Li²⁺ in a spherical cavity with a Neumann wall: local-energy bounds

In atomic units, H = −½∇² − 3/r acts in the 3D continuum region r < 3, with ∂ψ/∂r = 0 at r = 3. Bound E, the lowest level with ℓ = 1, from both sides. Levels are counted within that sector.

Bounds are rounded outwards (lower ones down, upper ones up). Gaps come from the printed numbers.

Put r = 3x and write the radial function as r f(x). On 0 < x < 1,
  Hf = [−x f″ − 4f′ − 18f]/(18x).
The boundary condition is f′(1) = −f(1). If f > 0 inside, E lies between the extremes of the local energy e = Hf/f (Barta). For e to stay finite, f needs f′(0) = −(9/2)f(0) (the cusp).

For f = a₀ + a₁x + a₂x² that means 9a₀ + 2a₁ = 0 and a₀ + 2a₁ + 3a₂ = 0, so f = 6 − 27x + 16x². It has a zero between 0 and 1/2, since f(1/2) = −7/2, and gives no bound.

Degree 6 allows:
  f = 24 − 108x + 239x² − 312x³ + 245x⁴ − 107x⁵ + 20x⁶,
  f′ = −108 + 478x − 936x² + 980x³ − 535x⁴ + 120x⁵,
  f″ = 478 − 1872x + 2940x² − 2140x³ + 600x⁴,
  18x·Hf = −446x + 1314x² − 1244x³ − 130x⁴ + 846x⁵ − 360x⁶,
  e = (−223 + 657x − 622x² − 65x³ + 423x⁴ − 180x⁵)/(216 − 972x + 2151x² − 2808x³ + 2205x⁴ − 963x⁵ + 180x⁶).
Expand both polynomials in x^j(1 − x)^(6 − j):
j | numerator | denominator | ratio
0 | −223 | 216 | −1.03
1 | −681 | 324 | −2.10
2 | −682 | 531 | −1.28
3 | −443 | 396 | −1.12
4 | −279 | 207 | −1.35
5 | −70 | 63 | −1.11
6 | −10 | 9 | −1.11
The denominators are positive, so f has no other zero and e is a weighted mean of the ratios. Rows 1 and 0, rounded outwards, prove −2.11 ≤ E ≤ −1.03. Subdivision sharpens that to −1.42 ≤ E ≤ −1.03, with e least near x = 0.37.

Degree 7 does better:
  f = 30 − 135x + 307x² − 443x³ + 427x⁴ − 267x⁵ + 98x⁶ − 16x⁷,
  f′ = −135 + 614x − 1329x² + 1708x³ − 1335x⁴ + 588x⁵ − 112x⁶,
  f″ = 614 − 2658x + 5124x² − 5340x³ + 2940x⁴ − 672x⁵,
  18x·Hf = −640x + 2448x² − 3982x³ + 2994x⁴ − 486x⁵ − 644x⁶ + 288x⁷,
  e = (−320 + 1224x − 1991x² + 1497x³ − 243x⁴ − 322x⁵ + 144x⁶)/(270 − 1215x + 2763x² − 3987x³ + 3843x⁴ − 2403x⁵ + 882x⁶ − 144x⁷).
Expand both polynomials in x^j(1 − x)^(7 − j):
j | numerator | denominator | ratio
0 | −320 | 270 | −1.185
1 | −1016 | 675 | −1.505
2 | −1367 | 1143 | −1.196
3 | −1298 | 1053 | −1.233
4 | −885 | 675 | −1.311
5 | −339 | 279 | −1.215
6 | −92 | 72 | −1.278
7 | −11 | 9 | −1.222
Rows 1 and 0, rounded outwards, prove −1.506 ≤ E ≤ −1.185. Subdivision sharpens that to −1.302 ≤ E ≤ −1.185, with e least near x = 0.29.

The next level in the sector is Δ ≈ 0.935 higher. Polynomials fitted to flatten e about a numerical solution's energy, checked exactly, give:
degree | lower | upper | gap/Δ | seconds
4 | −2.3 | −0.5 | 1.9 | 0.006
6 | −1.33 | −1.20 | 0.14 | 0.008
8 | −1.2675 | −1.2642 | 0.0035 | 0.01
10 | −1.265902 | −1.265846 | 6.0e-5 | 0.02
13 | −1.265874338 | −1.265874275 | 6.7e-8 | 0.03

At E ≈ −1.266 the eigenfunction's series begins 1 − 4.5x + 10.4x² − 16.1x³ + 18.8x⁴ − 17.6x⁵, and f/30 begins 1 − 4.5x + 10.2x² − 14.8x³ + 14.2x⁴ − 8.9x⁵. The printed f of degree 7 has ⟨r⟩ ≈ 1.891, against 1.863 for the eigenfunction (both uncertified). Its bounds are 0.13 Δ apart, while its mean energy is only 4.3e-4 Δ above E (from unrounded values).

The sector's lowest level of H + g/r is concave in g, with slope ⟨1/r⟩. Local-energy bounds put it above −1.2018 at g = 0.1, above −1.3321 at g = −0.1 and below −1.2658 at g = 0. The two chords give 0.640 ≤ ⟨1/r⟩ ≤ 0.663.